Cutting [24]annulene into fragments: lower bounds in the Hubbard model

The molecule is C₂₄H₂₄, with the SMILES C1=CC=CC=CC=CC=CC=CC=CC=CC=CC=CC=CC=C1. Its 24 carbons, numbered in that order, have one π orbital each, and the 24 bonds are 1–2–…–24 and 1–24. The Hamiltonian is H = −t Σ hᵢⱼ + U Σ nᵢ↑nᵢ↓, where hᵢⱼ = Σσ (c†ᵢσ cⱼσ + h.c.) hops along a bond. Here t = 1 and U = 6, so energies are in units of t.

We bound E₀, the lowest energy of this finite lattice model with 24 π electrons, using interacting pieces of at most four atoms.

Bounds are rounded outwards (lower ones down, upper ones up). Gaps and percentages come from the printed numbers.

From above, the best determinant found, which breaks spin symmetry with |n↑ − n↓| up to 0.89, gives −7.778 and a matrix-product state of bond dimension 300 gives E₀ ≤ −10.101, with a hopping energy of −18.5. For a lower bound, put xᵢ = nᵢ − 1 and qᵢ = xᵢ²/2. Since Σxᵢ = 0, the on-site terms equal 6Σqᵢ. If H is cut into pieces, E₀ is at least the sum of their lowest eigenvalues, each taken over all electron numbers N and spins S (Anderson's bound).

Start with the stars (an atom and its neighbours). Each term is shared equally among those of the 24 pieces that contain it. Like pieces share a row.

piece | how many | N, S | energy ≥
−(1/2)(h₁₂ + h₂₃) + 2(q₁ + q₂ + q₃) | 24 | 3, 1/2 | −0.6181

So E₀ ≥ −24×0.6181 = −14.8344. The pieces' ground states disagree: ⟨q₁⟩ is 0.057 in {1, 2, 3} but 0.100 in {1, 2, 24} (the symmetry-averaged trial state has 0.058). Moving a little of a term to the piece where it contributes the higher energy raises the sum.

The next table tunes the shares, then adds a free-electron piece that spans the whole graph (its minimum is −Σ|one-electron levels|), and then lets overlapping pieces trade terms Sᵢ·Sⱼ, xᵢxⱼ and longer hops that cancel in the sum.

pieces | how many | atoms in each | equal | tuned | free piece | trades | gap/hopping energy | seconds
bonds | 24 | 2 | −24.01 | −24.01 | −22.26 | −22.26 | 66% | 0.1
stars | 24 | 3 | −14.84 | −12.85 | −12.85 | −12.85 | 15% | 0.3
connected sets of four | 24 | 4 | −14.36 | −11.80 | −11.80 | −11.66 | 8.4% | 0.7

For the connected sets of four, the three steps remove 60%, 0% and 3% of the equal shares' gap.

Here is a whole certificate on the connected sets of four, with the shares from the column “trades” rounded. Copies are images under the symmetries of H. A piece's slack is its mean in the symmetry-averaged trial state less its bound.

piece | copies | N, S | energy ≥ | slack
−0.27(h₁₂ + h₃₄) − 0.04h₁₄ − 0.43h₂₃ − 0.04(q₁ + q₄) + 3.04(q₂ + q₃) − 0.18(x₁x₂ + x₃x₄) + 0.36x₂x₃ − 0.02(S₁·S₂ + S₃·S₄) + 0.04S₂·S₃ | 24 | 4, 0 | −0.430 | 0.036
−0.03(h₁₂ + h₁,₂₄ + h₂₃ + h₃₄ + h₄₅ + h₅₆ + h₆₇ + h₇₈ + h₈₉ + h₉,₁₀ + h₁₀,₁₁ + h₁₁,₁₂ + h₁₂,₁₃ + h₁₃,₁₄ + h₁₄,₁₅ + h₁₅,₁₆ + h₁₆,₁₇ + h₁₇,₁₈ + h₁₈,₁₉ + h₁₉,₂₀ + h₂₀,₂₁ + h₂₁,₂₂ + h₂₂,₂₃ + h₂₃,₂₄) + 0.04(h₁₄ + h₁,₂₂ + h₂₅ + h₂,₂₃ + h₃₆ + h₃,₂₄ + h₄₇ + h₅₈ + h₆₉ + h₇,₁₀ + h₈,₁₁ + h₉,₁₂ + h₁₀,₁₃ + h₁₁,₁₄ + h₁₂,₁₅ + h₁₃,₁₆ + h₁₄,₁₇ + h₁₅,₁₈ + h₁₆,₁₉ + h₁₇,₂₀ + h₁₈,₂₁ + h₁₉,₂₂ + h₂₀,₂₃ + h₂₁,₂₄) | 1 | free | −1.378 | 0.733

So E₀ ≥ −24×0.430 − 1.378 = −11.698. The slacks of all copies add up to 1.597, which is this certificate's gap, and 54% of that lies in the piece on {1, 2, 3, 4} and its images. The best entry in the table of all the cuts gives −11.66 ≤ E₀ ≤ −10.101.